Casimir inequalities for a spin-½ Heisenberg strip with two sites and one pentagon per cell

Each cell n ∈ ℤ has spins aₙ and bₙ of length ½ (ħ = 1), and

H = Σₙ [aₙ·bₙ + aₙ·aₙ₊₁ + bₙ·bₙ₊₂].

Bound the ground-state energy per cell, e, in exact rationals by adding angular momenta.

Bounds and percentage ranges are rounded outwards (lower ends down, upper ends up), but a fraction's decimal after ≈ is rounded to the nearest. The gap and percentages come from the printed bounds.

Averaged over n, let x = ⟨aₙ·bₙ⟩, y = ⟨aₙ·aₙ₊₁⟩ and z = ⟨bₙ·bₙ₊₂⟩, so that e = x + y + z. A block here is two groups of spins, with one coupling inside each and one between them. The pairs in a group of total length A add up to [A(A + 1) − Σs(s + 1)]/2, and groups of lengths A ≥ B have a scalar product in [−B(A + 1), AB]. A block's lowest level, averaged over its images under the lattice's symmetries, is a linear inequality on the means, and a linear program combines these.

Single bonds give x ≥ −3/4, y ≥ −3/4 and z ≥ −3/4, so e ≥ −3/4 − 3/4 − 3/4 = −9/4 = −2.25.

Blocks of three spins:
- b₃·(b₁ + a₃) ≥ −½×(1 + 1), so x + z ≥ −1 (the last optimum had −3/2).
- a₂·(a₁ + a₃) ≥ −½×(1 + 1), so y ≥ −1/2 (was −3/4).
Then e = (x + z) + y ≥ −1 − 1/2 = −3/2 = −1.5. An optimal point is x = −1/2, y = −1/2, z = −1/2.

Blocks of four spins:
- a₂·(a₁ + b₂ + a₃) ≥ −½×(3/2 + 1), so x + 2y ≥ −5/4 (was −3/2).
- b₃·(b₁ + a₃ + b₅) ≥ −½×(3/2 + 1), so x + 2z ≥ −5/4 (was −3/2).
Then e = (1/2)(x + 2y) + (1/2)(x + 2z) ≥ −5/8 − 5/8 = −5/4 = −1.25. An optimal point is x = −1/4, y = −1/2, z = −1/2. Such blocks of five or six gain nothing in x, y and z alone.

Bring in the uncoupled p = ⟨aₙ·bₙ₊₁ + bₙ·aₙ₊₁⟩/2 and q = ⟨aₙ·bₙ₊₂ + bₙ·aₙ₊₂⟩/2, which must cancel in the end:
- With a₃ + b₃ of length 0 or 1, (a₃ + b₃)·(b₁ + a₂ + a₄ + b₅) + 3 a₃·b₃ is at least 0 − 9/4 = −9/4 or −3 + 3/4 = −9/4, so 3x + 2y + 2z + 2p + 2q ≥ −9/4.
- With a₂ + a₃ of length 0 or 1, −2 b₁·(a₂ + a₃) + a₂·a₃ is at least 0 − 3/4 = −3/4 or −1 + 1/4 = −3/4, so y − 2p − 2q ≥ −3/4.
- b₃·(b₁ + b₅) ≥ −½×(1 + 1), so z ≥ −1/2.
Then e = (1/3)(3x + 2y + 2z + 2p + 2q) + (1/3)(y − 2p − 2q) + (1/3)z ≥ −3/4 − 1/4 − 1/6 = −7/6 ≈ −1.1667. An optimal point is x = −1/6, y = −1/2, z = −1/2, p = −1/12, q = 5/24.

Bring in the uncoupled r = ⟨aₙ·aₙ₊₂⟩ and t = ⟨bₙ·bₙ₊₄⟩, which must cancel in the end:
- With a₁ + b₂ + a₃ of length ½ or 3/2, 3 a₂·(a₁ + b₂ + a₃) + a₁·b₂ + a₁·a₃ + b₂·a₃ is at least −9/4 − 3/4 = −3 or −15/4 + 3/4 = −3, so 3x + 6y + 2p + r ≥ −3.
- With b₁ + a₃ + b₅ of length ½ or 3/2, 3 b₃·(b₁ + a₃ + b₅) + b₁·a₃ + b₁·b₅ + a₃·b₅ is at least −9/4 − 3/4 = −3 or −15/4 + 3/4 = −3, so 3x + 6z + 2q + t ≥ −3.
- With a₁ + b₁ of length 0 or 1, −2 a₃·(a₁ + b₁) + a₁·b₁ is at least 0 − 3/4 = −3/4 or −1 + 1/4 = −3/4, so x − 2q − 2r ≥ −3/4.
- With b₁ + b₃ of length 0 or 1, −2 a₂·(b₁ + b₃) + b₁·b₃ is at least 0 − 3/4 = −3/4 or −1 + 1/4 = −3/4, so z − 4p ≥ −3/4.
- b₁·b₅ ≤ ½×½, so t ≤ 1/4.
Then e = (5/34)(3x + 6y + 2p + r) + (11/68)(3x + 6z + 2q + t) + (5/68)(x − 2q − 2r) + (1/34)y + (3/34)(y − 2p − 2q) + (1/34)(z − 4p) − (11/68)t ≥ −15/34 − 33/68 − 15/272 − 1/68 − 9/136 − 3/136 − 11/272 = −9/8 = −1.125. An optimal point is x = −1/8, y = −1/2, z = −1/2, p = 1/16, q = 1/16, r = 1/4, t = 1/4.

All two-group blocks of up to six among nine consecutive spins (ordered a₁, b₁, a₂, …), with 13 unknowns, give e ≥ −1.1222 from 8 inequalities, a separate certificate that is not printed. The uncoupled p, q, r and t were picked with hindsight, by trying subsets of the means in this program's certificate.

From above, take products of blocks in which two groups at full length are coupled to their least total spin. The projection theorem gives the moments, and a bond between blocks has their product. Periods of 1, 2, 3 and 4 cells were searched.
- Single spins, repeated every four cells: point a₁, b₂, a₃, b₃ up and b₁, a₂, a₄, b₄ down. Then x = (−2×1/4 + 2×1/4)/4 = 0, y = −1/4 and z = −1/4, so e ≤ −1/2 = −0.5.
- Pairs, repeated every cell: couple a₁ with b₁ to a singlet, so that ⟨a₁·b₁⟩ = −3/4. Then x = −3/4, y = 0 and z = 0, so e ≤ −3/4 = −0.75.
- Up to five spins: nothing lower was found.

Numerically, locally translation-invariant density matrices on 10 spins certify e ≥ −1.031 (0.3 s for the best cluster tried), and a matrix-product state of bond dimension 32 certifies e ≤ −0.968 (1 s). The gap between the rational bounds −1.1222 (from all two-group blocks) and −3/4 is 0.372, about 38% of |e| ≈ 0.968. By the numerical bounds, the rational lower bound's own error is 24 to 42% of that gap.

The matrix-product state has x = −0.274, y = −0.337, z = −0.358, p = 0.046, q = 0.075, r = 0.069 and t = 0.134 (uncertified). Its excess over −9/8, which includes its own error, is the sum of each inequality's slack times its multiplier:

inequality | slack | multiplier | product
3x + 6y + 2p + r ≥ −3 | 0.317 | 5/34 | 0.047
3x + 6z + 2q + t ≥ −3 | 0.314 | 11/68 | 0.051
x − 2q − 2r ≥ −3/4 | 0.188 | 5/68 | 0.014
y ≥ −1/2 | 0.163 | 1/34 | 0.005
y − 2p − 2q ≥ −3/4 | 0.171 | 3/34 | 0.015
z − 4p ≥ −3/4 | 0.208 | 1/34 | 0.006
t ≤ 1/4 | 0.116 | 11/68 | 0.019

These products, from the rounded means, add up to 0.157.

With coupling J on the z bonds, e = x + y + Jz. Leaving out the uncoupled pairs, the inequalities above give:

J | optimal x, y, z | e ≥
0 to 1 | −3/4, −1/4, −1/4 | −1 − (1/4)J
1 to 4 | −1/4, −1/2, −1/2 | −3/4 − (1/2)J